An electron in a layer with an electric field and Robin walls: Temple and Lehmann bounds

In effective atomic units, H = −½ d²/dz² + z acts in the 1D continuum region 0 < z < 2, with ∂ψ/∂z = 0.25ψ at z = 0 and ∂ψ/∂z = ½ψ at z = 2. The electric force is 1, towards the left wall. Enclose E, the lowest level.

Bounds, including intermediate ones, are rounded outwards (lower ones down, upper ones up). Gaps and percentages come from the printed numbers.

If E < ρ ≤ E₂, the second level, then (H − E)(H − ρ) ≥ 0. That gives Temple's E ≥ ⟨H⟩ − variance/(ρ − ⟨H⟩) whenever ⟨H⟩ < ρ. Since z ≥ 0, and the second level without it is at least 1.113, E₂ ≥ 1.113. For a higher floor, a polynomial with one node whose local energy Hψ/ψ is proved to exceed 2.15 shows that E₂ does too. Rounding down, take ρ = 2.1.

Put z = 2x and write ψ = f(x). On 0 < x < 1,
  Hf = [−f″ + 16x f]/8.
The measure is dx, and f needs f′(0) = ½f(0) and f′(1) = f(1). The first three basis functions are
  f₁ = 2 + x + 2x²,  Hf₁ = −1/2 + 4x + 2x² + 4x³
  f₂ = 2x² − x³,  Hf₂ = −1/2 + (3/4)x + 4x³ − 2x⁴
  f₃ = 3x³ − 2x⁴,  Hf₃ = −(9/4)x + 3x² + 6x⁴ − 4x⁵
i, j | ⟨fᵢ, fⱼ⟩ | ⟨fᵢ, Hfⱼ⟩ | ⟨Hfᵢ, Hfⱼ⟩
1, 1 | 54/5 | 751/60 | 7589/420
1, 2 | 8/5 | 373/168 | 1283/336
2, 2 | 29/105 | 16/35 | 4499/5040
1, 3 | 293/210 | 1709/840 | 18757/5040
2, 3 | 1/4 | 1093/2520 | 4531/5040
3, 3 | 29/126 | 179/420 | 1209/1232

Alone, f₁ has ⟨H⟩ = 751/648 ≈ 1.159 and variance 0.3299. Subtracting 0.3299/0.941 ≈ 0.351 gives E ≥ 0.808.
The 2×2 secular equation 298368ε² − 909776ε + 559151 = 0 has roots 0.85352 and 2.1957 (rounded up), so E ≤ 0.85352. Lehmann's vector, which maximizes the Temple bound, is near
  f = 2f₁ − 7f₂ = 4 + 2x − 10x² + 7x³,
  Hf = 5/2 + (11/4)x + 4x² − 20x³ + 14x⁴,
with ⟨H⟩ = 309/358 ≈ 0.8631 and variance 0.01756. Subtracting 0.01756/1.237 ≈ 0.0142 gives E ≥ 0.8489.
The 3×3 secular equation ε³ − 8.87798ε² + 19.5103ε − 10.7945 ≈ 0 has roots 0.85167, 2.1609 and 5.8655 (rounded up), so E ≤ 0.85167. Lehmann's vector is near
  f = 5f₁ − 22f₂ + 3f₃ = 10 + 5x − 34x² + 31x³ − 6x⁴,
  Hf = 17/2 − (13/4)x + 19x² − 68x³ + 62x⁴ − 12x⁵,
with ⟨H⟩ = 22403/26294 ≈ 0.852019 and variance 0.001248. Subtracting 0.001248/1.248 ≈ 0.001000 gives E ≥ 0.851019.

More polynomials close the gap, which is given relative to Δ = E₂ − E ≈ 1.31:
functions | Ritz upper | Temple with Ritz's vector | Lehmann lower | gap/Δ | seconds
1 | 1.16 | 0.80 | 0.80 | 0.27 | 0.002
2 | 0.8536 | 0.8461 | 0.8491 | 0.0034 | 0.003
3 | 0.85167 | 0.85101 | 0.85105 | 4.7e-4 | 0.004
4 | 0.85165 | 0.85121 | 0.85125 | 3.1e-4 | 0.004
6 | 0.851618883 | 0.851618779 | 0.851618795 | 6.7e-8 | 0.005

The lower bound that each floor gives, with three functions:
floor | ρ | Lehmann
potential's minimum | 1.113 | 0.848701
local energy | 2.15 | 0.851074
At ρ = 2.1, raising the lower bound from 0.85105 to 0.851618795 closes 92% of the 3-function gap.

The lowest level of H + gz is concave in g, with slope ⟨z⟩. Local-energy bounds put it above 0.858959 at g = 0.01, above 0.844236 at g = −0.01 and below 0.851619 at g = 0. The two chords give 0.7340 ≤ ⟨z⟩ ≤ 0.7383.